Random isotopes in a harmonic stacked triangular lattice: the zero-point energy

Atoms of mass 1 on the infinite stacked triangular lattice (triangular layers directly above one another) have one displacement x each. A site has 6 in-plane bonds and 2 interlayer bonds. A bond costs ½K(x_i − x_j)², with K = 2 (in-plane) and 1 (interlayer), and each site has a tether 4x². Independently, with probability 1/5, each atom has its mass multiplied by 1/2.
Bound the quantum ground-state energy per atom, e, with ħ = 1.

Bounds and ranges, including those in percent, are rounded outwards (lower ends down, upper ends up). Gaps and other percentages come from the printed bounds.

Let ξ = 1 or 2 be the factor on an atom's inverse mass, so that ξ_k = ⟨ξᵏ⟩ = 1.2, 1.6, 2.4, 4. With D the force-constant matrix in mass-weighted coordinates, e = ½ tr √D per atom. This is 2.327168 to 2.327169 if every ξ = 1, and 3.291113 to 3.291114 if every ξ = 2. It is jointly concave in the ξ's and, as a trace norm, jointly convex in their square roots. By Jensen's inequality, the uniform crystal with ξ = 1.2 gives e ≤ 2.5493, and that with ξ = 1.172 ≤ ⟨√ξ⟩² gives e ≥ 2.5193. The latter is also the energy of two pure domains, up to rounding.

At most μ₀ = 1 mode per atom can have ω > 0. The moments μ_k = tr Dᵏ per atom are sums over closed walks on the atoms. Staying has the weight 22/m, and stepping along a bond −K/m. Using one atom j times brings a factor ξ_j:
μ₁ = 22ξ₁ = 26.4
μ₂ = 484ξ₂ + 26ξ₁² = 811.84
μ₃ = 10648ξ₃ + 1716ξ₁ξ₂ − 96ξ₁³ = 28684.032
μ₄ = 234256ξ₄ + 50336ξ₁ξ₃ + 25266ξ₂² − 7292ξ₁²ξ₂ + 480ξ₁⁴ = 1130867.2

Now 2e sums ω over the modes, and μ_k sums ω²ᵏ. By Hölder's inequality, e ≤ ½√(μ₀μ₁) ≤ 2.5691 and e ≥ ½√(μ₁³/μ₂) ≥ 2.3803. Polynomials that are nonnegative for ω ≥ 0 and have no odd power beyond ω, summed over the modes, do better:
(ω − 5)²(ω − 6)²(ω² + 22ω + 151) = ω⁶ − 152ω⁴ + 13711ω² − 79860ω + 135900 ≥ 0, so 159720e ≤ 135900μ₀ + 13711μ₁ − 152μ₂ + μ₃, or e ≤ 2.5242.
ω(ω − 5)²(ω − 7)²(179ω³ + 4296ω² + 37081ω + 120960) = 179ω⁸ − 27717ω⁶ + 1642929ω⁴ − 56182175ω² + 148176000ω ≥ 0, so 296352000e ≥ 56182175μ₁ − 1642929μ₂ + 27717μ₃ − 179μ₄, or e ≥ 2.5038.

Such polynomials with n double roots need the moments up to μ_2n, and the best roots are Gauss nodes. The moments are exact, from an expansion in the fluctuations of ξ with the listed number of terms.
n | μ_2n/μ_(2n−1) | terms | e ≥ | e ≤ | gap/upper bound | seconds from n − 1 to n
2 | 39.4 | 1198 | 2.5084 | 2.5227 | 0.57% | 0.006
3 | 44.7 | 12774 | 2.51840 | 2.52036 | 0.078% | 0.03
4 | 46.9 | 126570 | 2.519935 | 2.520200 | 0.011% | 0.3
5 | 47.9 | 1213684 | 2.520137 | 2.520179 | 0.0017% | 3
In all, 2.520137 ≤ e ≤ 2.520179.

The random mixture lies 0.007% to 0.009% above two pure domains, so zero-point motion strictly favours demixing. At other probabilities, with n = 4 or the domains for the lower bound:
probability | μ₁ | μ₂ | e ≥ | e ≤ | excess over domains
0.1 | 24.2 | 660.66 | 2.423562 (domains) | 2.423708 | at most 0.0061%
0.25 | 27.5 | 887.625 | 2.568181 | 2.568434 | 0.001% to 0.011%
0.5 | 33 | 1268.5 | 2.809271 | 2.809503 | 0.004% to 0.013%
0.75 | 38.5 | 1652.625 | 3.050241 | 3.050400 | 0.003% to 0.009%
0.9 | 41.8 | 1884.66 | 3.194767 | 3.194851 | 0.001% to 0.005%